Temple's bound for an excited level of H₇⁶⁺ as a piece of the simple cubic lattice

Nuclei 1–7, each of charge 1, are fixed at (0,0,1), (0,1,1), (0,2,1), (1,1,1), (2,1,0), (2,1,1) and (2,1,2), in units of 2. An electron in ℝ³, at distances r₁, …, r₇ from them, has H = −½Δ − 1/r₁ − … − 1/r₇ in atomic units. We enclose the lowest level E that transforms like x under D₂d, about the centroid, from a trial function's mean ⟨H⟩ and variance σ².

Bounds are rounded outwards (lower ones down, upper ones up), and gaps come from the printed numbers. Each basis's ⟨H⟩ and Eckart's numerator are rounded up, and ρ and Eckart's denominator down.

The point group D₂d makes the sites within {1,3,5,7} and {2,6} equivalent. The distances, which the sums use unrounded, are
site | to 1 | to 2 | to 3 | to 4 | to 5 | to 6 | to 7 | others' charge/distance, summed
1 | 0 | 2 | 4 | 2.83 | 4.90 | 4.47 | 4.90 | 1.74
2 | 2 | 0 | 2 | 2 | 4.47 | 4 | 4.47 | 2.20
4 | 2.83 | 2 | 2.83 | 0 | 2.83 | 2 | 2.83 | 2.41

All trial functions below have E's symmetry. If ρ is at most the next level of that symmetry, then ⟨(H−E)(H−ρ)⟩ ≥ 0, so E ≥ ⟨H⟩ − σ²/(ρ − ⟨H⟩) once ⟨H⟩ < ρ. Birman–Schwinger with N Sturmian shells on each of the 7 sites and a bounded tail certifies these floors under the first three such levels:
N | lowest | second | third | time
2 | −4.57 | −4.46 | −3.35 | 30 ms
4 | −2.97 | −2.48 | −1.87 | 40 ms
6 | −2.72 | −2.00 | −1.60 | 60 ms
8 | −2.68 | −1.89 | −1.57 | 0.1 s
12 | −2.67 | −1.86 | −1.56 | 0.8 s
16 | −2.664 | −1.847 | −1.559 | 4.7 s
So take ρ = −1.85.

As a first trial function u, add up
3e^(−0.8rᵢ²) + e^(−5rᵢ²) for i = 1,3, and its negative for i = 5,7;
2e^(−0.15rᵢ²) + 10e^(−0.8rᵢ²) + 4e^(−5rᵢ²) for i = 2, and its negative for i = 6.
With T = −½Δ and V = T − H, normalized u has ⟨T⟩ = 0.774, ⟨V⟩ = 3.368, ‖Tu‖² = 1.630, 2⟨Tu,Vu⟩ = 7.270 and ⟨V²⟩ = 12.800. So ⟨H⟩ is in [−2.595, −2.594] and σ² = ‖Hu‖² − ⟨H⟩² ≈ 1.630 − 7.270 + 12.800 − 6.730, from unrounded integrals, is at most 0.430, which gives E ≥ −2.595 − 0.430/0.744 ≥ −3.18.

Now give each site Gaussians with exponents 0.015×2.5ʲ, j = 0–32 for s, 0–16 for p, 0–7 for d and 2–5 for f, and keep their combinations of that symmetry; the interval integrals take 45 s. Temple uses the Ritz vector, and Lehmann's bound is Temple's maximized over the basis, which grows in j or in angular momentum, whichever gives the smaller σ². The split is the percentage of σ² within 0.1 of a site, from 0.1 to 1, and beyond 1 (uncertified).
basis | size | ⟨H⟩ | σ² ≤ | split | Temple | Lehmann | its gap/(−E)
s, j≤4 | 10 | −2.583 | 0.539 | 37/51/12 | −3.32 | −3.20 | 23%
s, j≤7 | 16 | −2.623 | 0.316 | 71/18/11 | −3.04 | −2.96 | 13%
s, j≤11 | 24 | −2.624 | 0.114 | 44/26/30 | −2.78 | −2.75 | 4.7%
sp, j≤11 | 72 | −2.6606 | 0.0481 | 93/4/3 | −2.720 | −2.717 | 2.1%
sp, j≤16 | 102 | −2.66069 | 0.00760 | 62/20/18 | −2.6701 | −2.6696 | 0.33%
sp, j≤21 | 112 | −2.66069 | 0.00340 | 16/45/39 | −2.6649 | −2.6645 | 0.14%
spd, j≤21 | 160 | −2.661226 | 0.000639 | 75/13/12 | −2.66202 | −2.66198 | 0.028%
spd, j≤26 | 170 | −2.661226 | 0.000217 | 26/39/35 | −2.66150 | −2.66146 | 0.0088%
spdf, j≤26 | 198 | −2.6612413 | 7.42×10⁻⁵ | 71/15/14 | −2.661333 | −2.661322 | 0.0030%
spdf, j≤32 | 210 | −2.6612413 | 2.88×10⁻⁵ | 24/39/37 | −2.661277 | −2.661267 | 0.00097%
In the last row Temple's bound is 2.88×10⁻⁵/0.811 ≈ 3.6×10⁻⁵ under ⟨H⟩, and beats the Sturmian floor −2.664.

Raising the top exponent from 358 to 34925 divides σ² by 6.3 and lifts Temple's bound by 0.050, while the unrounded ⟨H⟩ moves by 5×10⁻⁶. A missing cusp costs variance in proportion to (charge × ψ)² at the site. The best ψ has |ψ| = 0.15 at {1,3,5,7}, |ψ| = 0.44 at {2,6} and |ψ| < 0.0001 at {4}, which, counting every site, predicts shares of 19%, 81% and <1%; within 0.1 of the sites, the row sp, j≤11 has 19%, 81% and <1%.

Leaving out some of the 210 functions moves the two unrounded bounds as follows:
left out | ⟨H⟩ rises by | Lehmann falls by
j>11 | 4.7×10⁻⁶ | 0.052
exponents up to 0.0375 | 3.8×10⁻⁸ | 1.8×10⁻⁷
p | 0.0011 | 0.0076
d | 0.00035 | 0.0020
f | 1.5×10⁻⁵ | 0.00014
those on {1,3,5,7} | 0.013 | 0.0095
those on {2,6} | 0.041 | 0.022
those on {4} | 0.00035 | 0.0029

The second level's floor from N = 2, −4.46, is under E itself and can't serve as ρ. With ρ = −2.48 from N = 4, Temple's last gap would be 0.00016 in place of 3.6×10⁻⁵. Lehmann's method with two levels under ρ = −1.56 gives E ≥ −2.661260. Its floor for the second level of this symmetry, with the second Ritz value, puts that level in [−1.841964, −1.841883], which is [0.819277, 0.819377] above E. By Eckart's inequality, at most (⟨H⟩ − E)/(ρ − E) ≤ 1.9×10⁻⁵/0.811 ≤ 2.4×10⁻⁵ of the last Ritz vector's squared norm lies outside the true state. Altogether −2.66126 ≤ E ≤ −2.6612413.